Choosing N-representability conditions beyond P, Q and G: 6 electrons in 6 orbitals of triplet cyclobutanone with its O–C2 bond stretched to 1.85 Å

Triplet cyclobutanone (C₄H₆O, SMILES O=C1CCC1, with its heavy atoms numbered from the left), with its O–C2 bond stretched from 1.26 to 1.85 Å. Bond lengths in Å: C2–C3 1.57. We keep 6 electrons in 6 atom-centred combinations of ROHF/6-31G orbitals of the triplet, and freeze the other 32. They are 1 = sp(C2→C3), 2 = sp(C3→C2), 3 = sp(O→C2), 4 = sp(C2→O), 5 = p(O), 6 = sp(C2).

H = Σ h_pq E_pq + ½ Σ (pq|rs)(E_pq E_rs − δ_qr E_ps), where E_pq = a_p†a_q + b_p†b_q, and a and b annihilate up and down electrons. Our bounds are for this finite model, defined by these rounded integrals, with h_pq = h_qp, (pq|rs) = (qp|rs) = (rs|pq) and all others zero. Repulsion integrals under 4 were replaced by their mean field. All energies are in millihartree.
h11 = −2572, h22 = −1917, h33 = −2641, h44 = −2557, h55 = −2447, h66 = −2290, h12 = −413, h13 = −12, h14 = −134, h15 = −36, h16 = −25, h23 = −18, h24 = −4, h25 = 6, h26 = −5, h34 = −183, h35 = −11, h36 = −6, h45 = 1, h46 = −60, h56 = 2
(11|11) = 805, (11|22) = 468, (11|33) = 294, (11|44) = 605, (11|55) = 260, (11|66) = 566, (22|22) = 762, (22|33) = 203, (22|44) = 336, (22|55) = 188, (22|66) = 331, (33|33) = 855, (33|44) = 389, (33|55) = 735, (33|66) = 292, (44|44) = 706, (44|55) = 330, (44|66) = 544, (55|55) = 805, (55|66) = 261, (66|66) = 601
(12|12) = 12, (14|14) = 61, (16|16) = 58, (24|24) = 5, (26|26) = 4, (34|34) = 10, (35|35) = 51, (46|46) = 44
(11|12) = 20, (11|13) = 8, (11|15) = −7, (11|34) = −12, (11|35) = 4, (11|36) = 6, (11|46) = −20, (22|12) = 7, (22|13) = 6, (22|14) = −7, (22|16) = −4, (22|24) = −26, (22|26) = −20, (22|34) = −6, (22|35) = 4, (22|46) = −18, (33|13) = −12, (33|14) = 22, (33|16) = −15, (33|24) = 12, (33|26) = 5, (33|34) = −11, (33|36) = −6, (33|46) = 9, (44|14) = 21, (44|16) = −20, (44|24) = 20, (44|26) = 12, (44|34) = 5, (44|46) = 15, (55|13) = −11, (55|14) = 18, (55|15) = −4, (55|16) = −12, (55|24) = 10, (55|25) = 4, (55|26) = 4, (55|34) = −14, (55|36) = −6, (55|46) = 7, (66|13) = 5, (66|14) = −17, (66|16) = 22, (66|24) = 12, (66|26) = 14, (66|34) = −7, (66|36) = 6, (66|46) = 17
(13|14) = −5, (14|16) = −12, (14|34) = 5, (14|35) = 5, (16|46) = 7, (24|46) = 5, (26|46) = 5

How cheaply can we bound the energy E of the lowest triplet to within 0.5? The variational 2-RDM (two-electron reduced density matrix) lower bound, or bootstrap, is a semidefinite program. Its unknowns are the one- and two-body moments (expectation values), and it minimizes ⟨H⟩ under conditions that the true state meets. The moments that it finds, the minimizer, need not be those of any state. They can be taken real, and averaged over spin rotations. For an open shell, averaging over rotations makes the program smaller but the bound weaker. We start with the sum rules ⟨N⟩ = 6, ⟨E_pq N⟩ = 6⟨E_pq⟩ and ⟨S²⟩ = 2, and with ⟨O†O⟩ ≥ 0 for every O that removes two electrons (the P condition), adds two (Q) or moves one (G). At each step we try further conditions, going on to larger ones, up to a limit, if none gains much. We shortlist them by their results, and from that list keep the cheapest that meets the target, or else the cheapest that gains at least nine tenths as much as the best.

For orbital 1, say, α1 = a1†a1, β1 = b1†b1, α1′ = 1 − α1, n1 = E11, q1 = n1 − 1, S1 is its spin, and s1 projects on single occupation. A configuration lists the number of electrons in each orbital. The upper bound comes from a trial state, here the lowest triplet eigenvector, at −9736.40. Its main configurations, with their weights rounded down, are 111111 34.3%, 112011 17.9%, 201111 12.0%, 021111 11.1%, 202011 7.6%, 022011 4.8%. Numbers are computed in floating point unless they are called proved. Proved bounds are rounded outwards. Unproved energies and gains can be off by 1 in their last digit, as we round them so that they add up. Working uses the printed numbers, an expectation value given without working uses the unrounded moments, and a 0 may be a small number rounded.

Step 1. P, Q and G give −9749.66, which leaves a gap of 13.26. We show a few of the moments, rounded, in units of 10⁻⁴. We mostly pick ones that differ a lot from the trial state's, or that a test below depends on.
moment | meaning | trial state | minimizer
S1·S6 | spin correlation of sp(C2→C3) and sp(C2) | 196 | 417
S2·S6 | spin correlation of sp(C3→C2) and sp(C2) | −209 | −456
S3·S4 | spin correlation of sp(O→C2) and sp(C2→O) | −4293 | −4471
S3·S5 | spin correlation of sp(O→C2) and p(O) | 617 | 869
S4·S6 | spin correlation of sp(C2→O) and sp(C2) | 25 | 219
E51 | an electron from sp(C2→C3) to p(O) | 581 | 757
E41² | a pair from sp(C2→C3) to sp(C2→O) | −60 | −276
Against the trial state, the minimizer changes the terms of H that move no electrons by −21.7. Among the others, it saves most on moving an electron from sp(C2→C3) to p(O) (−1.5), then a pair from sp(C2→C3) to sp(C2→O) (−1.3), then an electron from sp(C2→O) to sp(C2) (−1.2).

Erdahl's T1 condition is ⟨O†O + OO†⟩ ≥ 0 for any sum O of products of three annihilators. The three-body terms cancel. T2 is like T1, but for products of a creator followed by two annihilators. The negative eigenvalues of the whole T1 matrix, over spin orbitals, add up to −3264 in those units, with most weight on products of the orbitals 346 (10%), 345 (7%), 456 (6%) and 126 (6%). Those of T2 add up to −13726, led by 4†34 (4%), 3†34 (4%), 6†34 (3%) and 3†12 (2%).

To find the numbered tests, we scan thousands of simple inequalities at the minimizer, and pick a few that it breaks, favouring short ones with a large estimated gain. For contrast, we sometimes add one that it meets.

(1) While sp(C2) holds one electron, the other orbitals have spin ½ or 3/2, to make 1 in all. Then S6·S = ½(S² + S6² − (S − S6)²) is 1 or −½. So S6·S ≤ s6.
⟨S6·S⟩ = ⟨¾ s6 + S1·S6 + S2·S6 + S3·S6 + S4·S6 + S5·S6⟩ = ¾(9313) + 417 + (−456) + 0 + 219 + 2304 ≈ 9469
⟨s6 − S6·S⟩ = 9313 − 9469 = −156, which is impossible. The trial state gives 33. Mixing in 156/189 ≈ 83% of the trial state would repair it, so alone it can close at most that much of the gap.

(2) This tests the amplitude for moving an electron from sp(O→C2) to sp(C2) with the T2 operators u = a5†a3a4, v = b5†b3a4 and w = a5†a4a6, writing (u,v) for ⟨u†v + vu†⟩.
(u,u) = ⟨α3α4α5′ + α3′α4′α5⟩ = ⟨α5 + α3α4 − α3α5 − α4α5⟩ = 5046 + 204 − 3463 − 1673 = 114
(v,v) = ⟨β3α4β5′ + β3′α4′β5⟩ = ⟨β5 + β3α4 − β3β5 − α4β5⟩ = 5046 + 3185 − 3463 − 2190 = 2578
(w,w) = ⟨α4α5′α6 + α4′α5α6′⟩ = ⟨α5 − α4α5 + α4α6 − α5α6⟩ = 5046 − 1673 + 1747 − 3152 = 1968
(u,v) = ⟨a3†b5†b3a5⟩ = −580
(u,w) = ⟨−a6†a3α4 + a6†a3α5⟩ = −(−522) + (−184) = 338
(v,w) = ⟨−a6†b5†b3a5⟩ = −183
For O = 13u + 3v − 2w, (O,O) = 169(114) + 9(2578) + 4(1968) + 78(−580) − 52(338) − 12(−183) = −10280, which is impossible. The trial state gives 12193. So alone it can close at most 10280/22473 ≈ 46% of the gap.

(3) X = α3 + α4 + β6 − 1 takes integer values, so X(X − 1) ≥ 0.
⟨½X(X − 1)⟩ = ⟨1 − α3 − α4 − β6 + α3α4 + α3β6 + α4β6⟩ = 10000 − 6367 − 3756 − 4751 + 204 + 3019 + 1600 = −51, which is impossible. The trial state gives 40.

T2′ extends T2 by letting each of its two squares add its own single annihilators, on any of the same orbitals, to O. Braces limit O to some orbitals. Three sets in braces give the orbitals for each of O's three factors. We can ask that a few orbitals have a positive reduced density matrix, with only the electron numbers and spins that the other orbitals can complete. Its higher moments are new unknowns, shared with any other condition on those orbitals.
A condition's cost is its number of Lagrange multipliers: one for an equation or inequality, and r(r + 1)/2 for each spin block with r rows, which makes 2034 for P, Q and G. Its least eigenvalue is that of its matrix at the current minimizer, in the moments' units, with a row for each distinct product of operators. Its gain is the rise in the bound when we add it and solve again. A density matrix has a row for each allowed state. Higher moments are chosen to make the least eigenvalue as large as possible, even where kept conditions share them.
To search for good orbitals for a type of condition, we estimate the gains of many choices, solve with up to three of the most promising, and list the best. Other candidates may just take the orbitals of a numbered test. In all we solve with 16 conditions, and list 10.
condition | cost | least eigenvalue | gain
(1) alone | 1 | – | 0.15
(2) alone | 1 | – | 0.38
(1) for every choice of orbitals | 6 | – | 0.15
T2 on {5}†{4}{3,6} | 13 | −100 | 0.57
T2 on {1,3,4}†{5}{3,4} | 99 | −112 | 0.81
density matrix of {3,4,5} | 103 | −12 | 3.32
density matrix of {3,4,6} | 103 | −18 | 1.09
T2′ on {2,5}†{4}{3,4} | 108 | −68 | 0.32
T1 on {3,4,5,6} | 220 | −150 | 2.63
T1 on {3,4}{3,4,6}{2,4,5,6} | 328 | −169 | 3.45
We keep the density matrix of {3,4,5}, and the gap falls to 9.94.

Step 2.
moment | meaning | trial state | minimizer
S1·S6 | spin correlation of sp(C2→C3) and sp(C2) | 196 | 430
S2·S6 | spin correlation of sp(C3→C2) and sp(C2) | −209 | −454
S4·S6 | spin correlation of sp(C2→O) and sp(C2) | 25 | 269
E41 | an electron from sp(C2→C3) to sp(C2→O) | 864 | 898
E51 | an electron from sp(C2→C3) to p(O) | 581 | 799

The negative eigenvalues of T1 add up to −3004, led by 346 (12%), 456 (7%), 126 (6%) and 345 (6%). Those of T2 add up to −12212, led by 4†34 (3%), 6†34 (3%), 3†34 (3%) and 4†46 (2%).

(4) X = α1 + α2 + α3 + α4 + β6 − 2 takes integer values, so X(X − 1) ≥ 0.
⟨½X(X − 1)⟩ = ⟨3 − 2 α1 − 2 α2 − 2 α3 − 2 α4 − 2 β6 + α1α2 + α1α3 + α1α4 + α1β6 + α2α3 + α2α4 + α2β6 + α3α4 + α3β6 + α4β6⟩ = 30000 − 2(5246) − 2(4838) − 2(6343) − 2(3774) − 2(4775) + 116 + 3378 + 1908 + 2334 + 3005 + 1858 + 2454 + 212 + 3015 + 1621 = −51, which is impossible. The trial state gives 31. So alone it can close at most 51/82 ≈ 62% of the gap.

(5) W = 5 S1·S2 − 3 S1·S6 vanishes unless sp(C2→C3) has an unpaired electron. If only orbital 2 has one too, W ≥ −15/4, and if only 6 has, W ≥ −¾. If both have, W is ½ in the quartet and −4 or 3 in the doublets. So W ≥ −4 s1.
⟨4 s1 + 5 S1·S2 − 3 S1·S6⟩ = 4(5940) + 5(−4387) − 3(430) = 535, so it holds. The trial state gives 1290.

We solve with 15 conditions, and list 7.
condition | cost | least eigenvalue | gain
(4) alone | 1 | – | 0.19
density matrix of {3,4,6} | 103 | −19 | 1.35
T2′ on {4,6}†{3,4}{3,4} | 108 | −107 | 0.31
T1 on {1,3,4,6} | 220 | −171 | 1.95
T1 on {3,4}{3,4,6}{2,4,5,6} | 328 | −171 | 1.75
T1 on {4,6}{2,4,6}{1,2,3,6} | 328 | −173 | 2.63
T2 on {3,4,6}†{3,4}{3,4,6} | 345 | −197 | 0.68
The last addition has raised the gain of the density matrix of {3,4,6} from 1.09 to 1.35. We keep T1 on {4,6}{2,4,6}{1,2,3,6}, and the gap falls to 7.31.

Step 3.
moment | meaning | trial state | minimizer
S2·S6 | spin correlation of sp(C3→C2) and sp(C2) | −209 | −401
S3·S6 | spin correlation of sp(O→C2) and sp(C2) | 26 | −119
S4·S6 | spin correlation of sp(C2→O) and sp(C2) | 25 | 141
E51 | an electron from sp(C2→C3) to p(O) | 581 | 817
E41² | a pair from sp(C2→C3) to sp(C2→O) | −60 | −247

The negative eigenvalues of T1 add up to −1928, led by 456 (11%), 356 (9%), 125 (7%) and 123 (6%). Those of T2 add up to −7986, led by 4†34 (3%), 4†56 (3%), 3†56 (3%) and 3†34 (2%).

We solve with 24 conditions, and list 9.
condition | cost | least eigenvalue | gain
density matrix of {4,5,6} | 103 | −14 | 0.60
T1 on {1,2,3,5} | 220 | −51 | 0.44
T1 on {1,3,4,6} | 220 | −66 | 0.39
T2 on {5}†{2,4,6}{1,3,4,5} | 342 | −86 | 0.91
T1 on {5}{1,3,4,5}{2,3,4,6} | 345 | −94 | 1.31
T2′ on {1,5,6}†{6}{3,4,6} | 346 | −84 | 0.32
T2′ on {1,2,5} | 606 | −64 | 0.38
T2 on {1,3,4,6}†{5}{2,3,4,6} | 664 | −102 | 0.84
T1 on {1,2,4,5,6} | 875 | −84 | 2.31
We keep T1 on {1,2,4,5,6}, and the gap falls to 5.00.

Step 4.
moment | meaning | trial state | minimizer
q3q5 | excess electrons in sp(O→C2) times excess electrons in p(O) | −11 | −38
S3·S6 | spin correlation of sp(O→C2) and sp(C2) | 26 | −38
S4·S6 | spin correlation of sp(C2→O) and sp(C2) | 25 | 89
E41 | an electron from sp(C2→C3) to sp(C2→O) | 864 | 939
E63q5 | an electron from sp(O→C2) to sp(C2), times excess electrons in p(O) | 0 | 50
Against the trial state, the minimizer changes the terms of H that move no electrons by −5.8. Among the others, it saves most on moving an electron from sp(C2→C3) to sp(C2→O) (−1.7), then an electron from sp(C2→C3) to p(O) (−1.1), then an electron from sp(C2→O) to sp(C2) (−0.8).

The negative eigenvalues of T1 add up to −1305, led by 123 (8%), 345 (8%), 456 (7%) and 356 (6%). Those of T2 add up to −4894, led by 4†34 (3%), 3†34 (3%), 5†34 (2%) and 3†35 (2%).

(6) This tests the amplitude for moving an electron from sp(C3→C2) to p(O) with the T1 operators u = a3a5b5, v = a5b5a6, w = a2a3b5 and x = b2a3a5.
(u,u) = ⟨α3α5β5 + α3′α5′β5′⟩ = ⟨1 − α3 − α5 − β5 + α3α5 + α3β5 + α5β5⟩ = 14
(v,v) = ⟨α5β5α6 + α5′β5′α6′⟩ = ⟨1 − α5 − β5 − α6 + α5β5 + α5α6 + β5α6⟩ = 29
(w,w) = ⟨α2α3β5 + α2′α3′β5′⟩ = ⟨1 − α2 − α3 − β5 + α2α3 + α2β5 + α3β5⟩ = 2186
(x,x) = ⟨β2α3α5 + β2′α3′α5′⟩ = ⟨1 − β2 − α3 − α5 + β2α3 + β2α5 + α3α5⟩ = 2577
(u,v) = ⟨−a6†a3 + a6†a3α5 + a6†a3β5⟩ = 25
(u,w) = ⟨a5†a2 − a5†a2α3 − a5†a2β5⟩ = −123
(u,x) = ⟨−b5†b2 + b5†b2α3 + b5†b2α5⟩ = 148
(v,w) = ⟨−a5†a6†a3a2⟩ = −25
(v,x) = ⟨a6†b5†b2a3⟩ = −11
(w,x) = ⟨−a2†b5†b2a5⟩ = 18
For O = 15u − 8v + w − x, (O,O) = 225(14) + 64(29) + 2186 + 2577 − 240(25) + 30(−123) − 30(148) − 16(−25) + 16(−11) − 2(18) = −4173, which is impossible. The trial state gives 1792.

We solve with 18 conditions, and list 9.
condition | cost | least eigenvalue | gain
T1 on {2,3,5,6} | 220 | −25 | 0.08
T1 on {1,5}{2,4,5}{2,3,5,6} | 735 | −68 | 0.59
T2 on {1,2,3,4,6}†{1,5}{2,5} | 750 | −31 | 0.10
density matrix of {1,2,3,4} | 813 | −0.83 | 0.81
density matrix of {2,3,5,6} | 813 | −2.2 | 0.65
T2′ on {3,4,6}†{5}{1,2,3,4,5} | 858 | −45 | 0.22
T1 on {1,2,3,4,6} | 875 | −44 | 0.75
T2 on {1,2,3,4,6}†{2,5}{1,4,6} | 2295 | −28 | 0.22
all of T1 | 2695 | −102 | 2.68
We keep all of T1, and the gap falls to 2.32.

Step 5.
moment | meaning | trial state | minimizer
S2·S6 | spin correlation of sp(C3→C2) and sp(C2) | −209 | −269
S3·S6 | spin correlation of sp(O→C2) and sp(C2) | 26 | −6
S4·S6 | spin correlation of sp(C2→O) and sp(C2) | 25 | 62
E41 | an electron from sp(C2→C3) to sp(C2→O) | 864 | 890
E51 | an electron from sp(C2→C3) to p(O) | 581 | 671

The negative eigenvalues of T2 add up to −363, led by 2†12 (6%), 1†12 (4%), 3†35 (4%) and 4†12 (3%).

We solve with 7 conditions, and list 5.
condition | cost | least eigenvalue | gain
density matrix of {3,4,5,6} | 813 | −0.86 | 0.44
density matrices of {1,2,4,6} and {3,4,5,6} | 1626 | −0.86 | 0.62
T2′ on {1,2,3,4,6}†{1,2,3,4}{1,2,3,4} | 4560 | −4.6 | 0.03
T2′ on {1,2,4,5,6}†{2,3,4,6}{1,2,3,4,6} | 10053 | −17 | 0.51
T2′ on {1,3,4,5,6} | 10455 | −29 | 0.78
We keep T2′ on {1,3,4,5,6}, and the gap falls to 1.54.

Step 6.
moment | meaning | trial state | minimizer
S1·S6 | spin correlation of sp(C2→C3) and sp(C2) | 196 | 222
S2·S6 | spin correlation of sp(C3→C2) and sp(C2) | −209 | −243
S4·S6 | spin correlation of sp(C2→O) and sp(C2) | 25 | 44
E41 | an electron from sp(C2→C3) to sp(C2→O) | 864 | 889
E51 | an electron from sp(C2→C3) to p(O) | 581 | 655

The negative eigenvalues of T2 add up to −309, led by 2†12 (11%), 1†12 (10%), 4†12 (4%) and 1†16 (4%).

Doublet or quartet limits O to that spin.
We solve with 6 conditions, and list 4.
condition | cost | least eigenvalue | gain
density matrix of {1,2,4,6} | 813 | −0.13 | 0.17
density matrices of {1,2,4,6} and {3,4,5,6} | 1626 | −0.19 | 0.20
T2 on {1,2,3,4,6}†{1,2}{1,2,3,4,6} | 3870 | −2.6 | 0.00
quartet T2 | 4095 | −8.5 | 0.19
We keep the density matrices of {1,2,4,6} and {3,4,5,6}, and the gap falls to 1.34.

Step 7.
moment | meaning | trial state | minimizer
S1·S5 | spin correlation of sp(C2→C3) and p(O) | 29 | −10
S2·S5 | spin correlation of sp(C3→C2) and p(O) | −10 | 31
S4·S6 | spin correlation of sp(C2→O) and sp(C2) | 25 | 43
E41 | an electron from sp(C2→C3) to sp(C2→O) | 864 | 886
E51 | an electron from sp(C2→C3) to p(O) | 581 | 667
Against the trial state, the minimizer changes the terms of H that move no electrons by −1.83. Among the others, it saves most on moving an electron from sp(C2→C3) to p(O) (−0.74), then an electron from sp(C2→C3) to sp(C2→O) (−0.43), then an electron from sp(C2→O) to sp(C2) (−0.25).

The negative eigenvalues of T2 add up to −188, led by 2†12 (11%), 1†12 (10%), 4†12 (5%) and 3†12 (3%).

We solve with 3 conditions, and list 2.
condition | cost | least eigenvalue | gain
density matrix of {1,2,3,5} | 813 | −0.09 | 0.16
quartet T2 | 4095 | −5.3 | 0.11
We keep the density matrix of {1,2,3,5}, and the gap falls to 1.18.

Step 8.
moment | meaning | trial state | minimizer
S1·S5 | spin correlation of sp(C2→C3) and p(O) | 29 | −15
S2·S5 | spin correlation of sp(C3→C2) and p(O) | −10 | 33
S4·S6 | spin correlation of sp(C2→O) and sp(C2) | 25 | 43
E51 | an electron from sp(C2→C3) to p(O) | 581 | 642
E61 | an electron from sp(C2→C3) to sp(C2) | 915 | 959

The negative eigenvalues of T2 add up to −150, led by 2†12 (10%), 1†12 (8%), 4†12 (5%) and 3†12 (3%).

We solve with 4 conditions, and list 3.
condition | cost | least eigenvalue | gain
density matrix of {1,2,3,4} | 813 | −0.07 | 0.19
quartet T2 | 4095 | −4.0 | 0.08
T2 on {1,2,3,4,5}†{1,2,3,4,6}{1,2,3,4,6} | 9150 | −1.7 | 0.01
We keep the density matrix of {1,2,3,4}, and the gap falls to 0.99.

We stop here, at our limit of eight steps.

These eight additions cost 17708, and fall short of the target. Leaving out each addition in turn would lose 0.00, 0.00, 0.00, 0.58, 0.25, 0.23, 0.21 and 0.19. For comparison, P, Q and G would leave 2.87 with all of T1 at a cost of 2695, or 0.39 with all of T2′ at a cost of 30201.

For the member of the multiplet with Sz = S, which S₊ annihilates, instead of the average over rotations, P, Q and G alone would cost 5772 and leave an energy gap of 2.99.

For the conditions that we kept, the Lagrange multipliers write H as a constant plus terms with nonnegative expectation values (a sum-of-squares certificate, too long to print). Rounding them and the trial state, checking in exact arithmetic and rounding the result outwards proves −9737.39 ≤ E ≤ −9736.40.
Evaluating the certificate in the trial state shows where the remaining gap is, rounded so as to add up: 0.01 in P, 0.03 in Q, 0.12 in G, 0.38 in all of T1, 0.12 in T2′ on {1,3,4,5,6}, 0.13 in the density matrices of {1,2,4,6} and {3,4,5,6}, 0.11 in the density matrix of {1,2,3,5} and 0.09 in the density matrix of {1,2,3,4}. The other conditions have under 0.01 each.